Weighted clusters for the SU(3) Heisenberg model on a bond-depleted honeycomb lattice, J = (1, 1, 1, 1)

SU(3) spins, each with three colours, sit on an infinite honeycomb lattice with 1/12 of its bonds removed. Its 2D cell has eight sites (A1, A2, B1 to B4, C1, C2), and C1(0,1) is C1 shifted by (0,1) cells. Each cell's eleven bonds form four symmetry classes:
class 1, J₁ = 1: A1–A2 (making dimers)
class 2, J₂ = 1: B1–B2, B3–B4 (making dimers)
class 3, J₃ = 1: B1–C1(0,1), B2–C2, B3–C1, B4–C2 (making three-site paths)
class 4, J₄ = 1: A1–B1, A1–B3, A2–B2(−1,0), A2–B4(−1,1) (making three-site paths)
H = Σ J Pᵢⱼ counts each bond once. Pᵢⱼ swaps two sites' colours. Bound the ground-state energy per site, e.

Bounds are rounded outwards (lower ones down, upper ones up). Unless stated otherwise, gaps and percentages come from the printed numbers.

Let p₁, p₂, p₃, p₄ be the means of ⟨P⟩ over each class. Then e = 0.125 p₁ + 0.25 p₂ + 0.5 p₃ + 0.5 p₄. The contents of Young diagrams with at most three rows show p₃ ≥ −1 on a bond, p₁ + 2p₄ ≥ −2 on a three-arm star (A1, A2, B1, B3) and p₂ + p₃ + p₄ ≥ −2 on a three-arm star (B1, A1, B2, C1(0,1)). Multiplying by 0.25, 0.125 and 0.25 and summing gives e ≥ −1.0000.

Any state bounds e from above. These repeat a unit along the given cell vectors, perhaps with commuting or disjoint gates on top, so that interval arithmetic can evaluate them on the infinite lattice.
optimized unit | repeated by | e ≤
eight unentangled spins | (1,0) (0,1) | 10⁻⁶
one 10-site and one 6-site cluster | (1,0) (1,−2) | −0.5698
one 10-site and one 6-site cluster joined by one 3-site and five 2-site gates | (1,0) (1,−2) | −0.6086

For Anderson's cluster bound, spread one cell's total couplings, 1 for p₁, 2 for p₂, 4 for p₃ and 4 for p₄, over the matching terms in a cluster, to make an operator W. Averaged over its symmetry copies, ⟨W⟩ = 8e in the ground state, so e ≥ λ/8 for its lowest eigenvalue λ. The weights can be tuned, and other terms added with weights that cancel over equivalent places, since neither changes that average. These are four of 28 clusters tried with tuned weights, each the best trade-off of bound and simplicity in its size range, except III, picked as a weaker contrast:
I, B1 with its three neighbours and three further sites: B1, A1, B2, C1(0,1), B3, A2, B3(0,1)
II, B1 with its three neighbours and five further sites: B1, A1, B2, C1(0,1), B3, C2, A2, A2(1,0), B4
III, C1 with its two neighbours and six further sites: C1, B3, B1(0,−1), B4, B2(0,−1), A1, A1(0,−1), A2, A2(0,−1)
IV, A1 with its three neighbours and seven further sites: A1, A2, B1, B3, B2, B4, C2, C1, C1(0,1), A2(1,0), A2(1,−1)

The table has certified lower bounds on e, with the number of free weights in brackets. The gap is from a row's best bound to the best trial state's energy, relative to 1.0669, that state's depth below the infinite-temperature energy 11/24.
cluster | sites | bonds by class | equal weights | tuned weights | added pair terms | added three-site terms | gap | seconds
I | 7 | 1+1+2+2 | −0.9539 | −0.8588 (2) | −0.8264 (4) | −0.8240 (5) | 20% | 0.3
II | 9 | 1+2+3+3 | −0.8533 | −0.8137 (5) | −0.8043 (14) | −0.7979 (38) | 18% | 1
III | 9 | 2+2+2+2 | −0.8609 | none free | −0.8602 (1) | −0.8595 (2) | 24% | 0.2
IV | 11 | 1+2+4+4 | −0.8377 | −0.7859 (2) | −0.7825 (6) | not run | 16% | 5
On IV, tuned weights close 23% of the gap from −0.8377 and added pair terms 1.5%. The 7 sites of I beat the 9 of III by 0.0355.

Number the sites of IV from 1 to 11. Each row's terms share its weight evenly.
for | terms | equal weight | mean in a ground state of that W | tuned weight
p₁ | 1–2 | 1 | −0.789 | 1
p₂ | 3–5, 4–6 | 2 | −0.277 | 2
p₃ | 3–9, 4–8 | 2 | −0.831 | 1.7
p₃ | 5–7, 6–7 | 2 | −0.570 | 2.3
p₄ | 1–3, 1–4 | 2 | −0.395 | 3.2
p₄ | 5–10, 6–11 | 2 | −0.883 | 0.8
Equal weights let p₄ be −0.883 on 5–10 but −0.395 on the equivalent 1–3. Tuning gives these two terms the weights 0.40 and 1.6, and both means become −0.554 in a mixture of the tuned W's lowest states. For the Young diagrams [5,3,3], [4,4,3], [5,4,2], [6,3,2], [7,2,2], W's lowest levels are −6.2872, −6.2409, −6.1229, −5.9643, −5.3548, and no other sector goes below the least of them. With these rounded weights, interval Cholesky factorization proves W ≥ −6.2872, so e ≥ −0.7859.

That optimum still tells apart operators that the lattice makes equivalent. Added terms equalize the sets (a) and (b) in turn, each the best of up to four tried, using two of the four further free weights.
set | added terms | mean just before its turn | weight
(a) | P on 1–8, 1–9 | 0.132 | 0.2
(a) | P on 7–10, 7–11 | −0.055 | −0.2
(b) | P on 3–7, 4–7 | 0.369 | 0.1
(b) | P on 5–9, 6–8 | 0.322 | −0.1
The six earlier weights are now 1, 2, 1.7, 2.3, 3.1, 0.9. With this rounding, W ≥ −6.2604, so e ≥ −0.7826, a gain of 0.0033. With unrounded weights, the two steps bring 93% and 7% of the gain. The table's −0.7825 comes from a separate certificate, with all six free weights tuned to seven decimals.

The best lower bound is the table's entry for IV with added pair terms, whose certificate isn't printed. So −0.7825 ≤ e ≤ −0.6086, which is 0.6086 to 0.7825 below the unentangled state's 0. Diagonalizing 8 sites with periods (1,0) (0,1) gives an uncertified −0.6414.
uncertified mean | optimum of cluster IV | best trial state | difference × coefficient in e
p₁ | −0.5054 | −0.2861 | 0.0274
p₂ | −0.2872 | −0.3045 | −0.0043
p₃ | −0.7407 | −0.5775 | 0.0816
p₄ | −0.5541 | −0.4160 | 0.0691
The last column adds up to 0.1738, which differs from cluster IV's gap of 0.1739 owing to rounding.

Retuning cluster II, without added terms, at other values of J₂ gives these bounds, beside its uncertified means:
J₂ | e ≥ | p₁ | p₂ | p₃ | p₄
0.25 | −0.7979 | −0.57 | 0.15 | −0.86 | −0.62
0.5 | −0.7940 | −0.56 | −0.02 | −0.83 | −0.61
0.75 | −0.7998 | −0.56 | −0.16 | −0.80 | −0.60
1.25 | −0.8346 | −0.58 | −0.38 | −0.72 | −0.57
1.5 | −0.8618 | −0.62 | −0.50 | −0.66 | −0.53
2 | −0.9402 | −0.77 | −0.74 | −0.55 | −0.40